Three-spin clusters in a Heisenberg magnet on a tree of eight sites

Site i has spin sᵢ and spin vector Sᵢ (ħ = 1). Enclose the lowest eigenvalue E₀ of
  (a) H = 2S₁·S₂ + 4S₂·S₃ + 4S₃·S₄ + 4S₄·S₅ + 2S₅·S₆ + 3S₅·S₇ + 3S₇·S₈, with all spins 1/2
  (b) H = 3S₁·S₂ + 2S₂·S₃ + 3S₃·S₄ + 2S₄·S₅ + 3S₅·S₆ − S₅·S₇ + 3S₇·S₈, with all spins 1/2
  (c) H = 2S₁·S₂ + 2S₂·S₃ + 3S₃·S₄ + 4S₄·S₅ + 3S₅·S₆ + 4S₅·S₇ + 4S₇·S₈, with all spins 1/2

Bounds are rounded outwards (lower ones down, upper ones up). Percentages come from the rounded numbers as printed.

(a) Giving each term its own lowest eigenvalue, E₀ ≥ −33/2. On the doublets of three spins ½, the swaps 2Sᵢ·Sⱼ + ½ act as reflections in mirrors 60° apart. So a cluster with couplings u, v, w has the levels −(u + v + w)/4 ± R/2, with R² = u² + v² + w² − uv − uw − vw, and a quartet at (u + v + w)/4. Split H into these parts:
  2S₁·S₂ + 2S₂·S₃ has R² = 4 + 4 − 4 = 4, minimum −2
  2S₂·S₃ + 2S₃·S₄ has R² = 4, minimum −2
  2S₃·S₄ + 2S₄·S₅ has R² = 4, minimum −2
  2S₄·S₅ + 2S₅·S₆ has R² = 4, minimum −2
  3S₅·S₇ + 3S₇·S₈ has R² = 9 + 9 − 9 = 9, minimum −3
The shared terms add up: 2 + 2 = 4 for S₂·S₃, S₃·S₄, S₄·S₅. So E₀ ≥ −11.

For an upper bound, take 3a + 3b − c + d, where a = (1,2)(3,4)(5,6)(7,8), b = (1,6)(2,3)(4,5)(7,8), c = (1,3)(2,5)(4,6)(7,8), d = (1,2)(3,4)(5,7)(6,8) are products of singlets (↑↓ − ↓↑)/√2. Between two of them, Sᵢ·Sⱼ is −3/4 or 3/4 times the overlap if their bonds link i to j in an odd or even number of steps, and otherwise 0. So
  ⟨a|H|a⟩ = (3/4)(−2 − 4 − 2 − 3) = −33/4
  ⟨a|b⟩ = 1/4, ⟨a|H|b⟩ = (3/16)(−2 − 4 − 4 − 4 − 2 − 3) = −57/16
  ⟨a|c⟩ = 1/4, ⟨a|H|c⟩ = (3/16)(−2 + 4 − 4 + 4 − 2 − 3) = −9/16
  ⟨a|d⟩ = 1/2, ⟨a|H|d⟩ = (3/8)(−2 − 4 − 2 − 3 − 3) = −21/4
  ⟨b|H|b⟩ = (3/4)(−4 − 4 − 3) = −33/4
  ⟨b|c⟩ = 1/4, ⟨b|H|c⟩ = (3/16)(2 − 4 − 4 − 4 + 2 − 3) = −33/16
  ⟨b|d⟩ = 1/8, ⟨b|H|d⟩ = (3/32)(−2 − 4 − 4 − 4 − 2 − 3 − 3) = −33/16
  ⟨c|H|c⟩ = (3/4)(−3) = −9/4
  ⟨c|d⟩ = 1/8, ⟨c|H|d⟩ = (3/32)(−2 + 4 − 4 + 4 − 2 − 3 − 3) = −9/16
  ⟨d|H|d⟩ = (3/4)(−2 − 4 − 3) = −27/4
and ⟨H⟩ = [9·(−33/4) + 18·(−57/16) − 6·(−9/16) + 6·(−21/4) + 9·(−33/4) − 6·(−33/16) + 6·(−33/16) − 9/4 − 2·(−9/16) − 27/4]/[9 + 18·(1/4) − 6·(1/4) + 6·(1/2) + 9 − 6·(1/4) + 6·(1/8) + 1 − 2·(1/8) + 1] = −9.945.

Hence −11 ≤ E₀ ≤ −9.945, a gap of 11% of the trial energy's depth below the spectrum's mean (at 0). Numerically (uncertified) E₀ ≈ −10.1126, so the lower bound has 84% of the slack.

(b) Term by term, E₀ ≥ −49/4. Split H into these parts:
  3S₁·S₂ + (3/2)S₂·S₃ has R² = 9 + 9/4 − 9/2 = 27/4, minimum −9/8 − 3√3/4
  (1/2)S₂·S₃ + (3/2)S₃·S₄ has R² = 1/4 + 9/4 − 3/4 = 7/4, minimum −1/2 − √7/4
  (3/2)S₃·S₄ + (1/2)S₄·S₅ has R² = 9/4 + 1/4 − 3/4 = 7/4, minimum −1/2 − √7/4
  (3/2)S₄·S₅ + 3S₅·S₆ has R² = 9/4 + 9 − 9/2 = 27/4, minimum −9/8 − 3√3/4
  −S₅·S₇ + 3S₇·S₈ has R² = 1 + 9 + 3 = 13, minimum −1/2 − √13/2
Here 3/2 + 1/2 = 2 for S₂·S₃; 3/2 + 3/2 = 3 for S₃·S₄; 1/2 + 3/2 = 2 for S₄·S₅. So E₀ ≥ −15/4 − 3√3/2 − √7/2 − √13/2 ≥ −9.4738.

For an upper bound, take 4a − b − c, where a = (1,2)(3,4)(5,6)(7,8), b = (1,2)(3,6)(4,5)(7,8), c = (1,4)(2,3)(5,6)(7,8). So
  ⟨a|H|a⟩ = (3/4)(−3 − 3 − 3 − 3) = −9
  ⟨a|b⟩ = −1/2, ⟨a|H|b⟩ = (−3/8)(−3 − 3 − 2 − 3 − 3) = 21/4
  ⟨a|c⟩ = −1/2, ⟨a|H|c⟩ = (−3/8)(−3 − 2 − 3 − 3 − 3) = 21/4
  ⟨b|H|b⟩ = (3/4)(−3 − 2 − 3) = −6
  ⟨b|c⟩ = 1/4, ⟨b|H|c⟩ = (3/16)(−3 − 2 − 3 − 2 − 3 − 3) = −3
  ⟨c|H|c⟩ = (3/4)(−2 − 3 − 3) = −6
and ⟨H⟩ = [16·(−9) − 8·(21/4) − 8·(21/4) − 6 + 2·(−3) − 6]/[16 − 8·(−1/2) − 8·(−1/2) + 1 + 2·(1/4) + 1] = −492/53 ≤ −9.2830.

Hence −9.4738 ≤ E₀ ≤ −9.2830, a gap of 2.1% of the trial energy's depth below the spectrum's mean (at 0). Numerically E₀ ≈ −9.3253, so the lower bound has 78% of the slack.

(c) Term by term, E₀ ≥ −33/2. Split H into these parts:
  2S₁·S₂ + (3/2)S₂·S₃ has R² = 4 + 9/4 − 3 = 13/4, minimum −7/8 − √13/4
  (1/2)S₂·S₃ + (1/2)S₃·S₄ has R² = 1/4 + 1/4 − 1/4 = 1/4, minimum −1/2
  (5/2)S₃·S₄ + (5/2)S₄·S₅ has R² = 25/4 + 25/4 − 25/4 = 25/4, minimum −5/2
  (3/2)S₄·S₅ + 2S₅·S₆ has R² = 9/4 + 4 − 3 = 13/4, minimum −7/8 − √13/4
  S₅·S₆ + S₅·S₇ has R² = 1 + 1 − 1 = 1, minimum −1
  3S₅·S₇ + 4S₇·S₈ has R² = 9 + 16 − 12 = 13, minimum −7/4 − √13/2
Here 3/2 + 1/2 = 2 for S₂·S₃; 1/2 + 5/2 = 3 for S₃·S₄; 5/2 + 3/2 = 4 for S₄·S₅; 2 + 1 = 3 for S₅·S₆; 1 + 3 = 4 for S₅·S₇. So E₀ ≥ −15/2 − √13 ≥ −11.1056.

For an upper bound, take 2a − b + c, where a = (1,2)(3,4)(5,6)(7,8), b = (1,2)(3,6)(4,5)(7,8), c = (1,2)(3,4)(5,7)(6,8). So
  ⟨a|H|a⟩ = (3/4)(−2 − 3 − 3 − 4) = −9
  ⟨a|b⟩ = −1/2, ⟨a|H|b⟩ = (−3/8)(−2 − 3 − 4 − 3 − 4) = 6
  ⟨a|c⟩ = 1/2, ⟨a|H|c⟩ = (3/8)(−2 − 3 − 3 − 4 − 4) = −6
  ⟨b|H|b⟩ = (3/4)(−2 − 4 − 4) = −15/2
  ⟨b|c⟩ = −1/4, ⟨b|H|c⟩ = (−3/16)(−2 − 3 − 4 − 3 − 4 − 4) = 15/4
  ⟨c|H|c⟩ = (3/4)(−2 − 3 − 4) = −27/4
and ⟨H⟩ = [4·(−9) − 4·6 + 4·(−6) − 15/2 − 2·(15/4) − 27/4]/[4 − 4·(−1/2) + 4·(1/2) + 1 − 2·(−1/4) + 1] = −141/14 ≤ −10.0714.

Hence −11.1056 ≤ E₀ ≤ −10.0714, a gap of 10% of the trial energy's depth below the spectrum's mean (at 0). Numerically E₀ ≈ −10.3444, so the lower bound has 74% of the slack.